A local average in the hard-core lattice gas on the square-centred square–octagon lattice with two types of bond

The infinite square-centred square–octagon lattice has sites A to E in each cell (x,y). With a bare letter meaning cell 0, the bonds of type 1 are the translates of A–B, A–C, A–D, B–C, B–E, C–D, C–E and D–E; those of type 2 are the translates of A–E(0,−1) and B–D(−1,0). Each site holds n = 0 or 1 particles. The Boltzmann weight has a factor (1 − nᵢnⱼ) for each bond of type 1 and (2/3)^(nᵢnⱼ) for each bond of type 2. Bound ⟨nᵢ⟩ on site A, averaged over the lattice's symmetries, in any periodic Gibbs state.

Bounds are rounded outwards (lower ones down, upper ones up), and the gaps between them come from the printed numbers.

Averaging over lattice symmetries keeps a state Gibbs. In a Gibbs state any finite set of free sites has Boltzmann probabilities given its boundary (the Dobrushin–Lanford–Ruelle equations), but the boundary's distribution is unknown. So any quantity's average lies between its least and greatest conditional mean, and terms that average to zero by symmetry may be added to it first. The tables give these conditional means, with one boundary state for each distinct row of means, and in each ⟨X⟩ is the wanted average. Boundary states that break an exclusion, or leave the free sites no allowed state, cannot occur and are left out.

Let site 0 = A be free, with the boundary 1 = B, 2 = C, 3 = D, 4 = E(0,−1). Take X = n₀ and Y = (n₁ + n₃)/2. By symmetry ⟨X⟩ = ⟨Y⟩.
boundary | odds 0:1 | X | Y | X − (X − Y) | X − (1/3)(X − Y)
0000 | 1:1 | 1/2 | 0 | 0 | 1/3
0001 | 3:2 | 2/5 | 0 | 0 | 0.267
0010 | 1:0 | 0 | 1/2 | 0.500 | 0.167
0100 | 1:0 | 0 | 0 | 0 | 0
1010 | 1:0 | 0 | 1 | 1.000 | 1/3
X − (X − Y) is least at 0000, 0001 and 0100, so ⟨X⟩ ≥ 0. X − (1/3)(X − Y) is greatest at 0000 and 1010, so ⟨X⟩ ≤ 1/3.

Let sites 0 = A and 1 = C be free, with the boundary 2 = B, 3 = D, 4 = E(0,−1), 5 = E. Take X = n₀, Y = (n₂ + n₃)/2, V = n₅ and W = n₄. By symmetry ⟨X⟩ = ⟨Y⟩, ⟨X⟩ = ⟨V⟩ and ⟨Y⟩ = ⟨W⟩.
boundary | odds 00:01:10 | X | Y | V | W | X − (15/32)(X − Y) + (3/32)(X − V) − (1/19)(Y − W) | X − (2/7)(X − Y) + (1/7)(X − V) − (1/14)(Y − W)
0000 | 1:1:1 | 1/3 | 0 | 0 | 0 | 0.2083 | 2/7
0001 | 1:0:1 | 1/2 | 0 | 1 | 0 | 0.219 | 2/7
0010 | 3:3:2 | 1/4 | 0 | 0 | 1 | 0.209 | 2/7
0011 | 3:0:2 | 2/5 | 0 | 1 | 1 | 0.209 | 0.271
0100 | 1:0:0 | 0 | 1/2 | 0 | 0 | 253/1216 | 0.107
0110 | 1:0:0 | 0 | 1/2 | 0 | 1 | 0.261 | 0.179
1100 | 1:0:0 | 0 | 1 | 0 | 0 | 0.416 | 0.214
1110 | 1:0:0 | 0 | 1 | 0 | 1 | 0.469 | 2/7
X − (15/32)(X − Y) + (3/32)(X − V) − (1/19)(Y − W) is least at 0100, so ⟨X⟩ ≥ 253/1216. X − (2/7)(X − Y) + (1/7)(X − V) − (1/14)(Y − W) is greatest at 0000, 0001 and two other rows, so ⟨X⟩ ≤ 2/7.

Let sites 0 = A, 1 = B and 2 = C be free, with the boundary 3 = D, 4 = E(0,−1), 5 = E, 6 = D(−1,0). Take X = (n₀ + n₁)/2, Y = (n₄ + n₆)/2, V = (n₀n₆ + n₁n₄)/2 and W = (n₃n₄ + n₅n₆)/2. By symmetry ⟨X⟩ = ⟨Y⟩ and ⟨V⟩ = ⟨W⟩.
boundary | odds 000:001:010:100 | X | Y | V | W | X − (1/11)(X − Y) + (3/20)(V − W) | X − (1/35)(X − Y) + (2/35)(V − W)
0000 | 1:1:1:1 | 1/4 | 0 | 0 | 0 | 5/22 | 17/70
0001 | 3:3:2:3 | 5/22 | 1/2 | 3/22 | 0 | 0.273 | 17/70
0011 | 1:0:0:1 | 1/4 | 1/2 | 1/4 | 1/2 | 0.235 | 17/70
0101 | 3:3:2:2 | 1/5 | 1 | 1/5 | 0 | 0.303 | 0.234
0110 | 3:0:0:2 | 1/5 | 1/2 | 0 | 0 | 5/22 | 0.209
0111 | 3:0:0:2 | 1/5 | 1 | 1/5 | 1/2 | 0.228 | 0.206
X − (1/11)(X − Y) + (3/20)(V − W) is least at 0000 and 0110, so ⟨X⟩ ≥ 5/22. X − (1/35)(X − Y) + (2/35)(V − W) is greatest at 0000, 0001 and 0011, so ⟨X⟩ ≤ 17/70.

Using every such identity gives a linear program for the boundary states' probabilities. Each row below adds one set of free sites, which replaces any that it contains. Gaps are relative to |⟨nᵢ⟩|, which is 0.239 at the last row's midpoint.
region added | unknowns | ⟨nᵢ⟩ ≥ | ⟨nᵢ⟩ ≤ | gap | time
each single site | 11 | 0.227 | 0.251 | 10% | 0.01 s
A, C | 8 | 0.227 | 0.251 | 10% | <0.01 s
A, B | 18 | 0.227 | 0.243 | 6.7% | 0.01 s
E(0,−1), A | 29 | 0.227 | 0.243 | 6.7% | 0.02 s
A, C, E | 30 | 0.2370 | 0.2402 | 1.3% | 0.02 s
A, B, C | 27 | 0.2370 | 0.2402 | 1.3% | 0.02 s
A, B, C, D | 23 | 0.2380 | 0.2402 | 0.92% | 0.01 s
A, B, C, D, E | 17 | 0.2380 | 0.2402 | 0.92% | <0.01 s
A, B, C, D, E, A(0,1) | 26 | 0.2384 | 0.2397 | 0.54% | 0.01 s
A, B, C, D, E, A(0,1), C(0,1) | 26 | 0.2385 | 0.2397 | 0.50% | 0.01 s

In row 10, the range is [0.1968, 0.2951] from one region and its own symmetries alone, [0.2385, 0.2397] with identities between single sites and the same with those between pairs. The largest shifts, in total variation, that each neighbour alone can cause in a site's distribution sum to as much as 4×1/2 = 2.00, so Dobrushin's criterion does not apply. With the weight (2/3)^(nᵢnⱼ) changed to w^(nᵢnⱼ), row 10 gives [0.2244, 0.2296] at w = 1/3, [0.2318, 0.2346] at w = 1/2, [0.2433, 0.2438] at w = 4/5 and [0.2459, 0.2461] at w = 7/8.